# Anderson's bound from overlapping clusters, with boundary terms: 6 electrons in 5 orbitals of hydrogen peroxide with its O2–H4 bond stretched to 1.10 Å

Hydrogen peroxide (H₂O₂, SMILES OO, with its heavy atoms numbered from the left), with its O2–H4 bond stretched from 0.97 to 1.10 Å. Bond lengths in Å: O1–O2 1.42. We keep 6 electrons in 5 atom-centred combinations of RHF/cc-pVDZ orbitals, and freeze the other 12. They are 1 = sp(O2→H4), 2 = s(H4), 3 = sp(O1→O2), 4 = sp(O2→O1), 5 = p(O2). Only the Coulomb integrals (pp|qq) and the larger exchange integrals (pq|pq) are kept, and the mean field of the others is included in h. Off-diagonal elements of h that are smaller than 30 millihartree are dropped.

H = Σ h_pq E_pq + ½ Σ (pq|rs) (E_pq E_rs − δ_qr E_ps), where E_pq = a†_p↑ a_q↑ + a†_p↓ a_q↓. It is defined by these rounded integrals, in units of 10 millihartree, with h_pq = h_qp and (pq|rs) = (qp|rs) = (rs|pq). Any others are zero.
h11 = −415, h22 = −243, h33 = −273, h44 = −399, h55 = −371, h12 = −35, h13 = −10, h14 = −12, h23 = −6, h34 = −36
(11|11) = 102, (11|22) = 51, (11|33) = 40, (11|44) = 81, (11|55) = 78, (22|22) = 76, (22|33) = 28, (22|44) = 40, (22|55) = 40, (33|33) = 94, (33|44) = 50, (33|55) = 39, (44|44) = 94, (44|55) = 76, (55|55) = 79
(14|14) = 7, (15|15) = 7, (45|45) = 5

Proved bounds are rounded outwards, and the gaps between them come from the printed numbers. Means, estimates and other approximate numbers below are rounded one at a time, so a list of them can miss its exact total in the last digit, and one that shows as zero may just be small. The bounds and gains that are used to compare choices come from unrounded coefficients, so a proof with rounded ones can differ from them. Choices that are combined are tuned again together, so their gains do not simply add.

The aim is to bound the lowest energy E of 6 electrons from below. If H is a sum of terms H_c on small clusters, and each has the lowest level e_c, then every H_c − e_c is a sum of squares, and E ≥ Σ e_c. Let z1 = E_11 − 1 be the excess of electrons in orbital 1, S1 its spin, T12 = E_12 + E_21 a hop and P12 = (E_12² + E_21²)/2 a pair hop, and so on.

## A trial state

For an upper bound use a Gutzwiller state ψ. Start from the determinant with these molecular orbitals, given as unnormalized combinations of orbitals 1 to 5:
two electrons in each of (20, 17, 1, 0, 0), (0, −2, 20, 17, 0) and (0, 0, 0, 0, 1)
Expand it in occupations of the original orbitals, and multiply each term by g_p for every doubly occupied p, with g = (1, 0.6, 0.6, 0.9, 1).
Summing exactly over its determinants gives ⟨z⟩ ≈ (0.31, −0.30, −0.03, 0.02, 1.00) and E ≤ −1366.68.

## Making H short-ranged

Choose a few clusters so that every hop and exchange integral lies in one, preferring those whose couplings are strong and share an orbital: A = {1, 2, 3}, B = {1, 2, 4}, C = {1, 3, 4} and D = {1, 4, 5}. We allow at most four clusters of three orbitals, and stop sooner if an extra one would add little in that respect.
In terms of the z, H has the constant −1187.5, the linear terms −121 z1 − 46 z2 − 69 z3 − 111 z4 − 104.5 z5, and the repulsion ½ Σ J_pq z_p z_q, with J_pq = (pp|qq) − ½ (pq|pq) for p ≠ q and J_pp = (pp|pp). An exchange integral also contributes (pq|pq)(P_pq − 2 S_p·S_q). The repulsion reaches beyond the clusters, so split it into a part that fits inside them and a long-ranged part W(z) that is a sum of squares when the charges add up to zero. The more is kept inside, the less is lost with W. Tuned numerically for clusters that share each term equally, and rounded, the part inside is
3.4 z1² + 25.8 z2² + 19.3 z3² + 0.4 z4² + 11.6 z5² − 8.3 z1 z2 − 23.4 z1 z3 − 13.6 z1 z4 − 0.5 z1 z5 + 4.1 z2 z3 − 13.5 z2 z4 − 21.3 z3 z4 + 4.6 z4 z5
Exact elimination shows that the rest, W, is nonnegative for charges that add up to zero. So W(z − m) ≥ 0 for m = (0.3, −0.3, 0, 0, 1), which is near ⟨z⟩ and has the same sum as z. Dropping that square leaves W(z) − W(z − m), which has at most a constant and terms that are linear in z. Since Σ z = 1, we can also take a tuned chemical potential μ = −22.5 from every linear term and put it in the constant, which matters because the number of electrons in a cluster is not fixed. Then
H ≥ −1248.445 − 12.73 z1 + 26.97 z2 + 4.35 z3 − 8.32 z4 − 15.7 z5 + 3.4 z1² + 25.8 z2² + 19.3 z3² + 0.4 z4² + 11.6 z5² − 8.3 z1 z2 − 23.4 z1 z3 − 13.6 z1 z4 − 0.5 z1 z5 + 4.1 z2 z3 − 13.5 z2 z4 − 21.3 z3 z4 + 4.6 z4 z5 − 35 T12 − 10 T13 − 12 T14 − 14 S1·S4 + 7 P14 − 14 S1·S5 + 7 P15 − 6 T23 − 36 T34 − 10 S4·S5 + 5 P45

## Equal shares

Divide each term about equally among the clusters that contain it:
HA = −3.2 z1 + 13.5 z2 + 2.2 z3 + 0.8 z1² + 12.9 z2² + 9.7 z3² − 4.2 z1 z2 − 17.5 T12 − 11.7 z1 z3 − 5 T13 + 4.1 z2 z3 − 6 T23
HB = −3.2 z1 + 13.47 z2 − 2.8 z4 + 0.8 z1² + 12.9 z2² + 0.1 z4² − 4.1 z1 z2 − 17.5 T12 − 4.5 z1 z4 − 4 T14 − 4.7 S1·S4 + 2.3 P14 − 13.5 z2 z4
HC = −3.2 z1 + 2.15 z3 − 2.8 z4 + 0.8 z1² + 9.6 z3² + 0.1 z4² − 11.7 z1 z3 − 5 T13 − 4.5 z1 z4 − 4 T14 − 4.7 S1·S4 + 2.3 P14 − 21.3 z3 z4 − 36 T34
HD = −3.13 z1 − 2.72 z4 − 15.7 z5 + z1² + 0.2 z4² + 11.6 z5² − 4.6 z1 z4 − 4 T14 − 4.6 S1·S4 + 2.4 P14 − 0.5 z1 z5 − 14 S1·S5 + 7 P15 + 4.6 z4 z5 − 10 S4·S5 + 5 P45

| cluster | lowest level, rounded down, with its three best numbers of electrons |
| --- | --- |
| A | −29.98 with 2 (singlet); −31.64 with 3 (doublet); −25.17 with 4 (singlet) |
| B | −31.13 with 2 (singlet); −30.22 with 3 (doublet); −31.07 with 4 (singlet) |
| C | −57.61 with 2 (singlet); −59.52 with 3 (doublet); −60.63 with 4 (singlet) |
| D | −9.39 with 4 (triplet); −9.25 with 5 (doublet); −9.25 with 6 (singlet) |

So E ≥ −1248.445 − 31.64 − 31.13 − 60.63 − 9.39 = −1381.235.

## Where the clusters disagree

The bound can be low because we dropped a square, or because the separate ground states of the clusters fail to fit together into one state of all the electrons. To fit, they must at least agree about the orbitals that they share. We compare seven types of operator on those orbitals: charges, squared charges, products of charges, hops, spin couplings, pair hops and hops times charges, by which we mean (z_p + z_q) T_pq. Here are the means in those ground states, for up to three operators of each type, on which they differ most.

| operator | in each cluster | in ψ |
| --- | --- | --- |
| z1 | 0.25 in A, 0.37 in B, 1.00 in C, 0.41 in D | 0.31 |
| z2 | −0.31 in A, −0.44 in B | −0.30 |
| z4 | −0.93 in B, −0.02 in C, 0.59 in D | 0.02 |
| z1² | 0.43 in A, 0.52 in B, 1.00 in C, 0.41 in D | 0.45 |
| z3² | 0.07 in A, 0.40 in C | 0.35 |
| z4² | 0.93 in B, 0.39 in C, 0.59 in D | 0.35 |
| z1 z2 | −0.41 in A, −0.49 in B | −0.45 |
| T12 | 1.80 in A, 1.72 in B | 1.84 |
| S1·S2 | −0.38 in A, −0.33 in B | −0.41 |
| P12 | 0.32 in A, 0.28 in B | 0.33 |
| z1 z3 | −0.02 in A, 0.02 in C | −0.01 |
| T13 | 0.31 in A, 0.05 in C | 0.15 |
| S1·S3 | 0.03 in A, 0.00 in C | 0.00 |
| (z1 + z3) T13 | 0.28 in A, 0.04 in C | 0.03 |
| z1 z4 | −0.40 in B, −0.02 in C, 0.00 in D | 0.01 |
| T14 | 0.60 in B, −0.05 in C, 0.99 in D | 0.05 |
| S1·S4 | −0.03 in B, 0.00 in C, 0.00 in D | 0.00 |
| (z1 + z4) T14 | −0.23 in B, −0.02 in C, 0.99 in D | 0.01 |

Adding x times an operator to one cluster and taking it from another leaves the sum unchanged. To first order it raises the bound by x times the difference of the means, so it should be added where its mean is larger. But that holds only until another level of a cluster becomes its lowest, which can be almost at once, as tuning μ tends to leave two levels nearly tied. So the means are only a guide. Even operators that aren't in H can be moved.

Here is the bound when some types of operator may be moved in the best way, with μ and the split of the repulsion tuned again each time (computed, not proved). With exactly equal shares it is about −1380.99, and all the types together would give about −1370.19. To find which of them matter, add them one at a time, best first. Stop at four, or once all the rest would gain less than 1 millihartree or 8% of the remaining gap to the upper bound. Besides rounding, two things can make a proof fall short of these bounds: its tuning favours small coefficients, and leaves W a safety margin.

Alone: charges, −1376.55; squared charges, −1375.75; products of charges, −1380.26; hops, −1378.45; spin couplings, −1380.22; pair hops, −1380.63; hops times charges, −1380.10. Take the squared charges.

Adding next: charges, −1373.91; products of charges, −1375.11; hops, −1373.46; spin couplings, −1375.14; pair hops, −1375.44; hops times charges, −1375.14. Take the hops.

Adding next: charges, −1370.99; products of charges, −1372.33; spin couplings, −1372.95; pair hops, −1373.39; hops times charges, −1373.32. Take the charges.

Adding next: products of charges, −1370.88; spin couplings, −1370.48; pair hops, −1370.79; hops times charges, −1370.98. Take the spin couplings.

## A second bound

Tuned again for that choice, and rounded, the part inside is
z1² + 22.7 z2² + 32.3 z3² + 16.5 z4² + 14.4 z5² − 14.2 z1 z2 − 24.5 z1 z3 − 2.8 z1 z4 − 0.1 z1 z5 − 1.9 z2 z3 − 5.7 z2 z4 + 4.9 z3 z4 + 18.6 z4 z5
Exact elimination shows that the new W is also nonnegative for charges that add up to zero. With the same m, and μ = −6.8,
H ≥ −1229.789 − 29.16 z1 + 11.18 z2 − 12.82 z3 − 38.92 z4 − 37.12 z5 + z1² + 22.7 z2² + 32.3 z3² + 16.5 z4² + 14.4 z5² − 14.2 z1 z2 − 24.5 z1 z3 − 2.8 z1 z4 − 0.1 z1 z5 − 1.9 z2 z3 − 5.7 z2 z4 + 4.9 z3 z4 + 18.6 z4 z5 − 35 T12 − 10 T13 − 12 T14 − 14 S1·S4 + 7 P14 − 14 S1·S5 + 7 P15 − 6 T23 − 36 T34 − 10 S4·S5 + 5 P45

Letting the squared charges, hops, charges and spin couplings move, and rounding, gives
HA = −20.9 z1 + 5.6 z2 + 2.9 z3 − 2.8 z1² + 14.8 z2² + 1.4 z3² − 7.1 z1 z2 − 24.7 T12 + 9.1 S1·S2 − 12.3 z1 z3 − 3.1 T13 + 4.8 S1·S3 − 1.9 z2 z3 − 6 T23
HB = −5.7 z1 + 5.58 z2 − 1.5 z4 + 2.5 z1² + 7.9 z2² + 0.6 z4² − 7.1 z1 z2 − 10.3 T12 − 9.1 S1·S2 − 0.9 z1 z4 − 1.2 T14 − 1.4 S1·S4 + 2.3 P14 − 5.7 z2 z4
HC = −2.2 z1 − 15.72 z3 − 18.7 z4 + 0.6 z1² + 30.9 z3² + 15.1 z4² − 12.2 z1 z3 − 6.9 T13 − 4.8 S1·S3 − 0.9 z1 z4 − 10.4 T14 − 12.4 S1·S4 + 2.3 P14 + 4.9 z3 z4 − 36 T34
HD = −0.36 z1 − 18.72 z4 − 37.12 z5 + 0.7 z1² + 0.8 z4² + 14.4 z5² − z1 z4 − 0.4 T14 − 0.2 S1·S4 + 2.4 P14 − 0.1 z1 z5 − 14 S1·S5 + 7 P15 + 18.6 z4 z5 − 10 S4·S5 + 5 P45

| cluster | lowest level, rounded down, with its three best numbers of electrons |
| --- | --- |
| A | −50.09 with 2 (singlet); −50.14 with 3 (doublet); −50.2 with 4 (singlet) |
| B | −11.06 with 2 (singlet); −11.08 with 3 (doublet); −11.01 with 4 (singlet) |
| C | −56.84 with 2 (singlet); −56.82 with 3 (doublet); −56.89 with 4 (singlet) |
| D | −22.76 with 3 (doublet); −22.79 with 4 (singlet); −22.8 with 6 (singlet) |

So E ≥ −1229.789 − 50.2 − 11.08 − 56.89 − 22.8 = −1370.759.

The lower bound is at most 4.08 below the upper bound. Evaluating each nonnegative part in ψ shows where that slack lies.

| part | slack |
| --- | --- |
| the dropped square W(z − m) | 0.07 |
| cluster A, above its lowest level | 1.95 |
| cluster B, above its lowest level | 0.37 |
| cluster C, above its lowest level | 1.18 |
| cluster D, above its lowest level | 0.51 |

## Result

So, rounding outwards, −1370.76 ≤ E ≤ −1366.68 is proved for this Hamiltonian. The window is 4.08 wide (about 41 millihartree). Diagonalizing in floating point gives E ≈ −1367.40, which isn't part of the proof.

# The same method for 6 electrons in 5 orbitals of methyl hypochlorite with its O–Cl bond stretched to 3.25 Å

Methyl hypochlorite (CH₃ClO, SMILES COCl), with its O–Cl bond stretched from 1.71 to 3.25 Å. Bond lengths in Å: C–O 1.40. We keep 6 electrons in 5 atom-centred combinations of RHF/6-31G* orbitals, and freeze the other 28. They are 1 = sp(C→O), 2 = sp(O→C), 3 = p(O→Cl), 4 = p(Cl→O), 5 = pz(O). Only the Coulomb integrals (pp|qq) and the larger exchange integrals (pq|pq) are kept, and the mean field of the others is included in h. Off-diagonal elements of h that are smaller than 30 millihartree are dropped.

H = Σ h_pq E_pq + ½ Σ (pq|rs) (E_pq E_rs − δ_qr E_ps), where E_pq = a†_p↑ a_q↑ + a†_p↓ a_q↓. It is defined by these rounded integrals, in units of 10 millihartree, with h_pq = h_qp and (pq|rs) = (qp|rs) = (rs|pq). Any others are zero.
h11 = −235, h22 = −388, h33 = −327, h44 = −142, h55 = −341, h12 = −47, h34 = −4
(11|11) = 75, (11|22) = 54, (11|33) = 42, (11|44) = 15, (11|55) = 42, (22|22) = 107, (22|33) = 76, (22|44) = 18, (22|55) = 80, (33|33) = 74, (33|44) = 18, (33|55) = 69, (44|44) = 50, (44|55) = 18, (55|55) = 80
(23|23) = 7, (25|25) = 8, (35|35) = 4

The aim is to bound the lowest energy E of 6 electrons from below.

## A trial state

For an upper bound use a Gutzwiller state ψ. Start from the determinant with these molecular orbitals, given as unnormalized combinations of orbitals 1 to 5:
two electrons in each of (3, 4, 0, 0, 0), (0, 0, 3, 4, 0) and (0, 0, 0, 0, 1)
Expand it in occupations of the original orbitals, and multiply each term by g_p for every doubly occupied p, with g = (0.85, 0.85, 0.2, 0.2, 1).
Summing exactly over its determinants gives ⟨z⟩ ≈ (−0.24, 0.24, −0.02, 0.02, 1.00) and E ≤ −1151.71.

## Making H short-ranged

Choose a few clusters so that every hop and exchange integral lies in one, preferring those whose couplings are strong and share an orbital: A = {1, 2, 3}, B = {1, 2, 5}, C = {2, 3, 4} and D = {2, 3, 5}. We allow at most four clusters of three orbitals, and stop sooner if an extra one would add little in that respect.
In terms of the z, H has the constant −1010.5, the linear terms −44.5 z1 − 114 z2 − 90.5 z3 − 48 z4 − 98 z5, and the repulsion ½ Σ J_pq z_p z_q, with J_pq = (pp|qq) − ½ (pq|pq) for p ≠ q and J_pp = (pp|pp). An exchange integral also contributes (pq|pq)(P_pq − 2 S_p·S_q). The repulsion reaches beyond the clusters, so split it into a part that fits inside them and a long-ranged part W(z) that is a sum of squares when the charges add up to zero. Tuned numerically for clusters that share each term equally, and rounded, the part inside is
11.8 z1² + 8.6 z2² + 5.8 z3² + 35.5 z4² + 7.3 z5² − 16 z1 z2 − 12.3 z1 z3 − 13.4 z1 z5 − 2.7 z2 z3 − 15.3 z2 z4 − 0.5 z2 z5 + 1.1 z3 z4 + 3.2 z3 z5
Exact elimination shows that the rest, W, is nonnegative for charges that add up to zero. So W(z − m) ≥ 0 for m = (−0.2, 0.2, 0, 0, 1), which is near ⟨z⟩ and has the same sum as z. Dropping that square leaves W(z) − W(z − m), which has at most a constant and terms that are linear in z. Since Σ z = 1, we can also take a tuned chemical potential μ = −15.8 from every linear term and put it in the constant, which matters because the number of electrons in a cluster is not fixed. Then
H ≥ −1063.244 + 30.42 z1 − 17.74 z2 − 6.72 z3 − 10.54 z4 − 12.58 z5 + 11.8 z1² + 8.6 z2² + 5.8 z3² + 35.5 z4² + 7.3 z5² − 16 z1 z2 − 12.3 z1 z3 − 13.4 z1 z5 − 2.7 z2 z3 − 15.3 z2 z4 − 0.5 z2 z5 + 1.1 z3 z4 + 3.2 z3 z5 − 47 T12 − 14 S2·S3 + 7 P23 − 16 S2·S5 + 8 P25 − 4 T34 − 8 S3·S5 + 4 P35

## Equal shares

Divide each term about equally among the clusters that contain it:
HA = 15.2 z1 − 4.4 z2 − 2.2 z3 + 5.9 z1² + 2.1 z2² + 1.9 z3² − 8 z1 z2 − 23.5 T12 − 12.3 z1 z3 − 0.9 z2 z3 − 4.7 S2·S3 + 2.3 P23
HB = 15.22 z1 − 4.4 z2 − 6.3 z5 + 5.9 z1² + 2.1 z2² + 3.6 z5² − 8 z1 z2 − 23.5 T12 − 13.4 z1 z5 − 0.3 z2 z5 − 8 S2·S5 + 4 P25
HC = −4.4 z2 − 2.2 z3 − 10.54 z4 + 2.1 z2² + 1.9 z3² + 35.5 z4² − 0.9 z2 z3 − 4.7 S2·S3 + 2.3 P23 − 15.3 z2 z4 + 1.1 z3 z4 − 4 T34
HD = −4.54 z2 − 2.32 z3 − 6.28 z5 + 2.3 z2² + 2 z3² + 3.7 z5² − 0.9 z2 z3 − 4.6 S2·S3 + 2.4 P23 − 0.2 z2 z5 − 8 S2·S5 + 4 P25 + 3.2 z3 z5 − 8 S3·S5 + 4 P35

| cluster | lowest level, rounded down, with its three best numbers of electrons |
| --- | --- |
| A | −42.63 with 2 (singlet); −42.57 with 3 (doublet); −40.49 with 4 (singlet) |
| B | −37.76 with 2 (singlet); −42.66 with 3 (doublet); −42.73 with 4 (singlet) |
| C | −2.57 with 3 (doublet); −4.83 with 4 (singlet); −4.82 with 5 (doublet) |
| D | −5.15 with 3 (quartet); −4.92 with 4 (singlet); −5.02 with 5 (doublet) |

So E ≥ −1063.244 − 42.63 − 42.73 − 4.83 − 5.15 = −1158.584.

## Where the clusters disagree

The bound can be low because we dropped a square, or because the separate ground states of the clusters fail to fit together into one state of all the electrons. Here are the means in those ground states, for up to three operators of each type, on which they differ most.

| operator | in each cluster | in ψ |
| --- | --- | --- |
| z2 | 0.44 in A, 0.10 in B, 1.00 in C, 0.00 in D | 0.24 |
| z3 | −1.00 in A, −0.10 in C, 0.00 in D | −0.02 |
| z5 | 1.00 in B, 0.00 in D | 1.00 |
| z2² | 0.55 in A, 0.42 in B, 1.00 in C, 0.00 in D | 0.46 |
| z3² | 1.00 in A, 0.12 in C, 0.00 in D | 0.04 |
| z5² | 1.00 in B, 0.00 in D | 1.00 |
| z1 z2 | −0.55 in A, −0.42 in B | −0.46 |
| T12 | 1.78 in A, 1.96 in B | 1.92 |
| S1·S2 | −0.34 in A, −0.43 in B | −0.41 |
| P12 | 0.33 in A, 0.41 in B | 0.39 |
| z2 z3 | −0.44 in A, −0.10 in C, 0.00 in D | −0.01 |
| S2·S3 | 0.00 in A, 0.00 in C, 0.25 in D | 0.00 |
| P23 | −0.05 in A, −0.01 in C, 0.00 in D | 0.00 |
| z2 z5 | 0.10 in B, 0.00 in D | 0.24 |
| S2·S5 | 0.00 in B, 0.25 in D | 0.00 |

Here is the bound when some types of operator may be moved in the best way, with μ and the split of the repulsion tuned again each time (computed, not proved). With exactly equal shares it is about −1158.32, and all the types together would give about −1152.20.

Alone: charges, −1153.29; squared charges, −1155.65; products of charges, −1156.47; hops, −1157.87; spin couplings, −1157.68; pair hops, −1158.21; hops times charges, −1158.32. Take the charges.

Adding next: squared charges, −1153.21; products of charges, −1153.27; hops, −1153.29; spin couplings, −1152.56; pair hops, −1153.27; hops times charges, −1153.29. Take the spin couplings.

Adding next: squared charges, −1152.30; products of charges, −1152.42; hops, −1152.50; pair hops, −1152.40; hops times charges, −1152.56. Take the squared charges.

Adding next: products of charges, −1152.28; hops, −1152.30; pair hops, −1152.25; hops times charges, −1152.30. Take the pair hops.

## A second bound

Tuned again for that choice, and rounded, the part inside is
4.4 z1² + 4 z2² + 6.4 z3² + 37.4 z4² + 9.5 z5² − 28.6 z1 z2 − 14.4 z1 z3 − 15.9 z1 z5 − 0.3 z2 z3 − 13.4 z2 z4 + 1.7 z2 z5 + 6 z3 z5
Exact elimination shows that the new W is also nonnegative for charges that add up to zero. With the same m, and μ = −10.9,
H ≥ −1055.18 + 27.58 z1 − 25.52 z2 − 15.32 z3 − 15.82 z4 − 22.82 z5 + 4.4 z1² + 4 z2² + 6.4 z3² + 37.4 z4² + 9.5 z5² − 28.6 z1 z2 − 14.4 z1 z3 − 15.9 z1 z5 − 0.3 z2 z3 − 13.4 z2 z4 + 1.7 z2 z5 + 6 z3 z5 − 47 T12 − 14 S2·S3 + 7 P23 − 16 S2·S5 + 8 P25 − 4 T34 − 8 S3·S5 + 4 P35

Letting the charges, spin couplings, squared charges and pair hops move, and rounding, gives
HA = 13.7 z1 − 7.8 z2 − 3.7 z3 + 2.2 z1² − 6.3 z2² + z3² − 14.3 z1 z2 − 23.5 T12 + 18.8 S1·S2 − 5.1 P12 − 14.4 z1 z3 − 0.1 z2 z3 − 13.6 S2·S3 + 3.4 P23
HB = 13.88 z1 − 17 z2 − 8.2 z5 + 2.2 z1² + 10 z2² + 1.6 z5² − 14.3 z1 z2 − 23.5 T12 − 18.8 S1·S2 + 5.1 P12 − 15.9 z1 z5 + 0.8 z2 z5 − 12.2 S2·S5 + 5 P25
HC = 0.3 z2 − 5.3 z3 − 15.82 z4 + 0.2 z2² + 4.9 z3² + 37.4 z4² − 0.1 z2 z3 − 0.4 S2·S3 + 2.8 P23 − 13.4 z2 z4 − 4 T34
HD = −1.02 z2 − 6.32 z3 − 14.62 z5 + 0.1 z2² + 0.5 z3² + 7.9 z5² − 0.1 z2 z3 + 0.8 P23 + 0.9 z2 z5 − 3.8 S2·S5 + 3 P25 + 6 z3 z5 − 8 S3·S5 + 4 P35

| cluster | lowest level, rounded down, with its three best numbers of electrons |
| --- | --- |
| A | −55.45 with 2 (singlet); −55.49 with 3 (doublet); −55.51 with 4 (singlet) |
| B | −33.28 with 3 (doublet); −33.36 with 4 (singlet); −33.33 with 5 (doublet) |
| C | −1.58 with 2 (singlet); −1.57 with 3 (doublet); −1.57 with 5 (doublet) |
| D | −6.83 with 3 (doublet); −6.86 with 4 (singlet); −6.84 with 5 (doublet) |

So E ≥ −1055.18 − 55.51 − 33.36 − 1.58 − 6.86 = −1152.49.

The lower bound is at most 0.78 below the upper bound.

| part | slack |
| --- | --- |
| the dropped square W(z − m) | 0.01 |
| cluster A, above its lowest level | 0.38 |
| cluster B, above its lowest level | 0.06 |
| cluster C, above its lowest level | 0.13 |
| cluster D, above its lowest level | 0.19 |
| rounding of the total and of the rows above | 0.01 |

## Result

So −1152.49 ≤ E ≤ −1151.71 is proved for this Hamiltonian. The window is 0.78 wide (about 7.8 millihartree). Diagonalizing in floating point gives E ≈ −1152.12, which isn't part of the proof.

# The same method for 6 electrons in 5 orbitals of the molecule C=NN=C with its C1–N2–N3–C4 dihedral at 150°

The molecule C₂H₄N₂ (SMILES C=NN=C, with its heavy atoms numbered from the left), turned about its N2–N3 bond so that the dihedral C1–N2–N3–C4 is 150° (from 102°). Bond lengths in Å: C1–N2 1.26; N2–N3 1.27. We keep 6 electrons in 5 atom-centred combinations of RHF/6-31G orbitals, and freeze the other 24. They are 1 = sp(N2→N3), 2 = sp(N3→N2), 3 = sp(N3), 4 = p(C1), 5 = p(N2). Only the Coulomb integrals (pp|qq) and the larger exchange integrals (pq|pq) are kept, and the mean field of the others is included in h. Off-diagonal elements of h that are smaller than 30 millihartree are dropped.

H = Σ h_pq E_pq + ½ Σ (pq|rs) (E_pq E_rs − δ_qr E_ps), where E_pq = a†_p↑ a_q↑ + a†_p↓ a_q↓. It is defined by these rounded integrals, in units of 5 millihartree, with h_pq = h_qp and (pq|rs) = (qp|rs) = (rs|pq). Any others are zero.
h11 = −627, h22 = −646, h33 = −575, h44 = −355, h55 = −540, h12 = −130, h13 = −19, h23 = −16, h25 = 6, h35 = 21, h45 = −34
(11|11) = 196, (11|22) = 120, (11|33) = 82, (11|44) = 67, (11|55) = 147, (22|22) = 197, (22|33) = 135, (22|44) = 50, (22|55) = 89, (33|33) = 153, (33|44) = 45, (33|55) = 67, (44|44) = 119, (44|55) = 70, (55|55) = 147
(15|15) = 16, (23|23) = 11

The aim is to bound the lowest energy E of 6 electrons from below.

## A trial state

For an upper bound use a Gutzwiller state ψ. Start from the determinant with these molecular orbitals, given as unnormalized combinations of orbitals 1 to 5:
two electrons in each of (22, 25, 0, 0, 0), (0, 0, 50, 5, −4) and (1, 0, −2, 50, 40)
Expand it in occupations of the original orbitals, and multiply each term by g_p for every doubly occupied p, with g = (1, 0.75, 0.65, 0.45, 0.9).
Summing exactly over its determinants gives ⟨z⟩ ≈ (0.01, −0.01, 0.95, −0.05, 0.10) and E ≤ −2256.11.

## Making H short-ranged

Choose a few clusters so that every hop and exchange integral lies in one, preferring those whose couplings are strong and share an orbital: A = {1, 2, 3}, B = {1, 2, 5}, C = {1, 3, 5} and D = {3, 4, 5}. We allow at most four clusters of three orbitals, and stop sooner if an extra one would add little in that respect.
In terms of the z, H has the constant −1884.5, the linear terms −121 z1 − 159 z2 − 175 z3 − 63.5 z4 − 101.5 z5, and the repulsion ½ Σ J_pq z_p z_q, with J_pq = (pp|qq) − ½ (pq|pq) for p ≠ q and J_pp = (pp|pp). An exchange integral also contributes (pq|pq)(P_pq − 2 S_p·S_q). The repulsion reaches beyond the clusters, so split it into a part that fits inside them and a long-ranged part W(z) that is a sum of squares when the charges add up to zero. Tuned numerically for clusters that share each term equally, and rounded, the part inside is
10.9 z1² + 21.1 z2² + 45.7 z3² + 61.5 z4² + 7.8 z5² − 43.8 z1 z2 − 33.2 z1 z3 + 3.2 z1 z5 + 27.2 z2 z3 − 30 z2 z5 + 23.1 z3 z4 − 23.3 z3 z5 + 6.4 z4 z5
Exact elimination shows that the rest, W, is nonnegative for charges that add up to zero. So W(z − m) ≥ 0 for m = (0, 0, 1, −0.1, 0.1), which is near ⟨z⟩ and has the same sum as z. Dropping that square leaves W(z) − W(z − m), which has at most a constant and terms that are linear in z. Since Σ z = 1, we can also take a tuned chemical potential μ = −16.6 from every linear term and put it in the constant, which matters because the number of electrons in a cluster is not fixed. Then
H ≥ −1938.741 + 17.68 z1 − 33.2 z2 − 89.96 z3 − 18.24 z4 + 12.18 z5 + 10.9 z1² + 21.1 z2² + 45.7 z3² + 61.5 z4² + 7.8 z5² − 43.8 z1 z2 − 33.2 z1 z3 + 3.2 z1 z5 + 27.2 z2 z3 − 30 z2 z5 + 23.1 z3 z4 − 23.3 z3 z5 + 6.4 z4 z5 − 130 T12 − 19 T13 − 32 S1·S5 + 16 P15 − 16 T23 − 22 S2·S3 + 11 P23 + 6 T25 + 21 T35 − 34 T45

## Equal shares

Divide each term about equally among the clusters that contain it:
HA = 5.9 z1 − 16.6 z2 − 30 z3 + 3.6 z1² + 10.6 z2² + 15.2 z3² − 21.9 z1 z2 − 65 T12 − 16.6 z1 z3 − 9.5 T13 + 27.2 z2 z3 − 16 T23 − 22 S2·S3 + 11 P23
HB = 5.9 z1 − 16.6 z2 + 4.1 z5 + 3.6 z1² + 10.5 z2² + 2.6 z5² − 21.9 z1 z2 − 65 T12 + 1.6 z1 z5 − 16 S1·S5 + 8 P15 − 30 z2 z5 + 6 T25
HC = 5.88 z1 − 30 z3 + 4.1 z5 + 3.7 z1² + 15.2 z3² + 2.6 z5² − 16.6 z1 z3 − 9.5 T13 + 1.6 z1 z5 − 16 S1·S5 + 8 P15 − 11.7 z3 z5 + 10.5 T35
HD = −29.96 z3 − 18.24 z4 + 3.98 z5 + 15.3 z3² + 61.5 z4² + 2.6 z5² + 23.1 z3 z4 − 11.6 z3 z5 + 10.5 T35 + 6.4 z4 z5 − 34 T45

| cluster | lowest level, rounded down, with its three best numbers of electrons |
| --- | --- |
| A | −94.65 with 2 (singlet); −121.64 with 3 (doublet); −130.47 with 4 (singlet) |
| B | −115.56 with 2 (singlet); −115.5 with 3 (doublet); −115.47 with 4 (singlet) |
| C | −25.71 with 3 (doublet); −25.72 with 5 (doublet); −25.22 with 6 (singlet) |
| D | −49.4 with 3 (doublet); −62.28 with 4 (singlet); −33.46 with 5 (doublet) |

So E ≥ −1938.741 − 130.47 − 115.56 − 25.72 − 62.28 = −2272.771.

## Where the clusters disagree

The bound can be low because we dropped a square, or because the separate ground states of the clusters fail to fit together into one state of all the electrons. Here are the means in those ground states, for up to three operators of each type, on which they differ most.

| operator | in each cluster | in ψ |
| --- | --- | --- |
| z1 | 0.14 in A, 0.05 in B, 0.76 in C | 0.01 |
| z3 | 0.98 in A, 0.91 in C, 0.96 in D | 0.95 |
| z5 | −0.99 in B, 0.33 in C, 0.09 in D | 0.10 |
| z1² | 0.44 in A, 0.44 in B, 0.76 in C | 0.43 |
| z3² | 0.99 in A, 0.91 in C, 0.96 in D | 0.95 |
| z5² | 0.99 in B, 0.33 in C, 0.33 in D | 0.31 |
| z1 z3 | 0.14 in A, 0.67 in C | 0.01 |
| T13 | −0.19 in A, 0.30 in C | 0.00 |
| P13 | −0.03 in A, 0.00 in C | 0.00 |
| (z1 + z3) T13 | −0.10 in A, 0.30 in C | 0.00 |
| z1 z5 | −0.05 in B, 0.09 in C | 0.00 |
| T15 | −0.17 in B, 0.80 in C | 0.03 |
| (z1 + z5) T15 | 0.09 in B, 0.80 in C | 0.00 |
| z3 z5 | 0.24 in C, 0.06 in D | 0.06 |
| T35 | −0.50 in C, −0.40 in D | −0.41 |
| (z3 + z5) T35 | −0.50 in C, −0.29 in D | −0.30 |

Here is the bound when some types of operator may be moved in the best way, with μ and the split of the repulsion tuned again each time (computed, not proved). With exactly equal shares it is about −2272.63, and all the types together would give about −2258.77.

Alone: charges, −2265.09; squared charges, −2269.40; products of charges, −2271.72; hops, −2268.01; spin couplings, −2270.54; pair hops, −2271.47; hops times charges, −2270.69. Take the charges.

Adding next: squared charges, −2264.43; products of charges, −2264.63; hops, −2262.83; spin couplings, −2263.44; pair hops, −2264.42; hops times charges, −2263.49. Take the hops.

Adding next: squared charges, −2262.17; products of charges, −2262.35; spin couplings, −2260.78; pair hops, −2261.64; hops times charges, −2262.48. Take the spin couplings.

Adding next: squared charges, −2260.26; products of charges, −2260.47; pair hops, −2259.51; hops times charges, −2260.40. Take the pair hops.

## A second bound

Tuned again for that choice, and rounded, the part inside is
2.2 z1² + 20 z2² + 30.5 z3² + 59.7 z4² + 5.8 z5² − 54.2 z1 z2 − 39.1 z1 z3 + 4.4 z1 z5 + 25.4 z2 z3 − 28.6 z2 z5 − 45.9 z3 z5 + 2.6 z4 z5
Exact elimination shows that the new W is also nonnegative for charges that add up to zero. With the same m, and μ = 12.4,
H ≥ −1924.891 − 5.54 z1 − 60.54 z2 − 88.61 z3 − 24.12 z4 + 5.8 z5 + 2.2 z1² + 20 z2² + 30.5 z3² + 59.7 z4² + 5.8 z5² − 54.2 z1 z2 − 39.1 z1 z3 + 4.4 z1 z5 + 25.4 z2 z3 − 28.6 z2 z5 − 45.9 z3 z5 + 2.6 z4 z5 − 130 T12 − 19 T13 − 32 S1·S5 + 16 P15 − 16 T23 − 22 S2·S3 + 11 P23 + 6 T25 + 21 T35 − 34 T45

Letting the charges, hops, spin couplings and pair hops move, and rounding, gives
HA = −17.3 z1 − 58.7 z2 − 25.3 z3 + 0.7 z1² + 10 z2² + 10.2 z3² − 27.1 z1 z2 − 55.8 T12 − 8.1 S1·S2 − 19.6 z1 z3 − 17.4 T13 − 9.8 S1·S3 − 10 P13 + 25.4 z2 z3 − 16 T23 − 22 S2·S3 + 11 P23
HB = −6.1 z1 − 1.84 z2 − 0.6 z5 + 0.7 z1² + 10 z2² + 1.9 z5² − 27.1 z1 z2 − 74.2 T12 + 8.1 S1·S2 + 2.2 z1 z5 − 0.4 T15 − 31.3 S1·S5 + 16.1 P15 − 28.6 z2 z5 + 6 T25
HC = 17.86 z1 − 53.1 z3 + 17.2 z5 + 0.8 z1² + 10.2 z3² + 1.9 z5² − 19.5 z1 z3 − 1.6 T13 + 9.8 S1·S3 + 10 P13 + 2.2 z1 z5 + 0.4 T15 − 0.7 S1·S5 − 0.1 P15 − 22.9 z3 z5 + 16.6 T35 − 11.8 S3·S5 + 2.7 P35
HD = −10.21 z3 − 24.12 z4 − 10.8 z5 + 10.1 z3² + 59.7 z4² + 2 z5² − 23 z3 z5 + 4.4 T35 + 11.8 S3·S5 − 2.7 P35 + 2.6 z4 z5 − 34 T45

| cluster | lowest level, rounded down, with its three best numbers of electrons |
| --- | --- |
| A | −106.05 with 3 (doublet); −106.03 with 4 (singlet); −101.7 with 6 (singlet) |
| B | −135.48 with 2 (singlet); −135.48 with 3 (doublet); −135.55 with 4 (singlet) |
| C | −47.29 with 2 (singlet); −47.17 with 3 (doublet); −47.14 with 4 (triplet) |
| D | −46.02 with 3 (doublet); −46.11 with 4 (singlet); −46.13 with 5 (doublet) |

So E ≥ −1924.891 − 106.05 − 135.55 − 47.29 − 46.13 = −2259.911.

The lower bound is at most 3.81 below the upper bound.

| part | slack |
| --- | --- |
| the dropped square W(z − m) | 0.12 |
| cluster A, above its lowest level | 0.86 |
| cluster B, above its lowest level | 1.79 |
| cluster C, above its lowest level | 0.89 |
| cluster D, above its lowest level | 0.13 |
| rounding of the total and of the rows above | 0.02 |

## Result

So, rounding outwards, −2259.92 ≤ E ≤ −2256.11 is proved for this Hamiltonian. The window is 3.81 wide (about 19 millihartree). Diagonalizing in floating point gives E ≈ −2257.26, which isn't part of the proof.